Casimir bounds for Fe₇ as a sulfide-bridged trigonal prism with one end capped

All 7 sites are Fe³⁺ (s = 5/2). H = Σ J Sᵢ·Sⱼ over 12 bonds (model values, cm⁻¹):
J = 400 on 1–2, 1–3, 1–4, 5–6, 5–7, 6–7
J = 250 on 2–3, 2–4, 3–4
J = 200 on 2–5, 3–6, 4–7
Bound E₀, the lowest of its 279,936 energies, by splitting H into solvable pieces.

Bounds are rounded outwards (lower ones down, upper ones up). Gaps, the slack and its shares come from the printed numbers.

If H is a sum of pieces, E₀ is at least the sum of their lowest eigenvalues. S(A) sums the spins on the sites A, so S(A)² = Σ s(s+1) + 2Σ Sᵢ·Sⱼ. Two such spins of sizes a and b, coupled to c (written a ⊗ b → c), have S(A)·S(B) = [c(c+1) − a(a+1) − b(b+1)]/2. Images are under the 6 symmetries generated by (3 4)(6 7) and (2 3)(5 6).

Minimizing each bond, E₀ ≥ −6×400×(5/2)×(5/2 + 1) − 3×250×(5/2)×(5/2 + 1) − 3×200×(5/2)×(5/2 + 1) = −32812.5. That would need S₂·S(1,3,4,5) = −4×8.75 = −35, below its minimum −27.5.

A star is a site with some of its neighbours. A linear program shares the couplings among stars:
  275 S₁·S(2,3,4) ≥ −275×(5/2)×(15/2 + 1) = −5843.75
  125 S₂·S(1,3,4) ≥ −125×(5/2)×(15/2 + 1) = −2656.25; likewise S₃·S(1,2,4) and S₄·S(1,2,3)
  200 S₅·S(2,6,7) ≥ −200×(5/2)×(15/2 + 1) = −4250; likewise S₆·S(3,5,7) and S₇·S(4,5,6)
Pairs in several pieces get their full J: 275 + 125 = 400 on 1–2; 2×125 = 250 on 2–3; 2×200 = 400 on 5–6 (and pairs equivalent by symmetry). So E₀ ≥ −5843.75 − 3×2656.25 − 3×4250 = −26562.5. No weights do better: ⟨Sᵢ·Sⱼ⟩ = −85/12 on 1–2, 1–3, 1–4, 2–3, 2–4, 3–4; −6.25 on 2–5, 3–6, 4–7; −7.5 on 5–6, 5–7, 6–7 obeys all such inequalities at this energy. But it makes S(1,2,3,4)² = 35 + 2×(−6×85/12) = −50, below its minimum 0.

Adding triangles and tetrahedra:
  125 S(1,2,3,4)² ≥ 0
  150 S₂·S(1,5) ≥ −150×(5/2)×(5 + 1) = −2250; likewise S₃·S(1,6) and S₄·S(1,7)
  200 S(5,6,7)² ≥ 200×(1/2)×(3/2) = 150
  50 S₂·S₅ ≥ −50×(5/2)×(5/2 + 1) = −437.5; likewise S₃·S₆ and S₄·S₇
Pairs in several pieces get their full J: 250 + 150 = 400 on 1–2; 150 + 50 = 200 on 2–5 (and pairs equivalent by symmetry). Subtract the squares' s(s+1) terms, 1100×8.75 = 9625. So E₀ ≥ −3×2250 + 150 − 3×437.5 − 9625 = −17537.5. Bicliques such as S(1,2)·S(3,4) gain nothing.

S(A)², S(B)² and S(A)·S(B) commute, so mixed pieces are solvable too, bonded or not:
  200 S(5,6,7)·S(1,2,3,4) + 200 S(5,6,7)² + 50 S(1,2,3,4)² is least at 1/2 ⊗ 1 → 1/2: 200×(−1) + 200×0.75 + 50×2 = 50
  −200 S₅·S(1,3,4) + 75 S(1,3,4)² is least at 5/2 ⊗ 5/2 → 5: −200×6.25 + 75×8.75 = −593.75 [3 images]
Pairs in several pieces get their full J: 2×150 + 100 = 400 on 1–2; 200 − 200 = 0 on 1–5, 2–6; 150 + 100 = 250 on 2–3 (and pairs equivalent by symmetry). Subtract the squares' s(s+1) terms, 1475×8.75 = 12906.25. So E₀ ≥ 50 − 3×593.75 − 12906.25 = −14637.5.

Any state's mean energy bounds E₀ from above. A collinear state with 3, 4, 5 down frustrates 1–2, 3–4, 6–7 and gives −4×2500 − 2×1562.5 − 3×1250 + 1562.5 + 2×2500 = −10312.5. In a coupled state Sᵢ acts as gᵢS(A) (projection theorem), with g = 1 at first. Joining A to B adds the energy K times the product S(A)·S(B), where K = Σ J gᵢgⱼ over the bonds between them:
  Align S(1,7) to 5: g = 1/2.
  Align S(2,6) to 5: g = 1/2.
  Align S(3,5) to 5: g = 1/2.
  S(2,6) with S(3,5), 5 ⊗ 5 → 2: product (6 − 30 − 30)/2 = −27, K = 250×(1/2)×(1/2) + 2×200×(1/2)×(1/2) + 400×(1/2)×(1/2) = 262.5, energy −7087.5; g scales by 1/2 and 1/2.
  S(2,3,5,6) with S₄, 2 ⊗ 5/2 → 9/2: product (24.75 − 6 − 8.75)/2 = 5, K = 2×250×(1/4) = 125, energy 625; g scales by (6 + 5)/24.75 = 4/9 and 5/9.
  S(1,7) with S(2…6), 5 ⊗ 9/2 → 1/2: product (0.75 − 30 − 24.75)/2 = −27, K = 4×400×(1/9)×(1/2) + 400×(1/2)×(5/9) + 200×(1/2)×(5/9) = 2300/9, energy −6900.
So E₀ ≤ −7087.5 + 625 − 6900 = −13362.5, with S = 1/2.

method | certified E₀ | relative gap to −14097
12 bonds | ≥ −32813 | 133%
+ 49 stars | ≥ −26563 | 88%
+ 6 triangles and tetrahedra | ≥ −17538 | 24%
+ 6 bicliques | ≥ −17538 | 24%
4 pieces as above | ≥ −14638 | 3.8%
best mixed pieces found (<0.1 s) | ≥ −14620 | 3.7%
SDP, ⟨O†O⟩ ≥ 0 for O linear in the spins (6 moments, <0.1 s) | ≥ −16037 | 14%
SDP, O quadratic (56 moments, <0.1 s) | ≥ −14441 | 2.4%
collinear | ≤ −10312 | 27%
coupled | ≤ −13362 | 5.2%
matrix-product state (54 multiplets kept, S = 1/2, 0.9 s) | ≤ −14097 | 0

Uncertified ⟨Sᵢ·Sⱼ⟩, averaged over images, in the matrix-product state (coupled state in brackets): −3.76 (−3.50) on 1–2, −1.44 (−1.42) on 2–3, −6.43 (−7.00) on 2–5, −3.88 (−3.25) on 5–6. The last split's slack, −14097 + 14637.5 = 540.5, divides among its pieces by how far their means in that state (from unrounded correlations) exceed their minima:
piece | mean | minimum | share with images
−200 S₅·S(1,3,4) + 75 S(1,3,4)² | −457.6 | −593.75 | 76%
200 S(5,6,7)·S(1,2,3,4) + 200 S(5,6,7)² + 50 S(1,2,3,4)² | 182 | 50 | 24%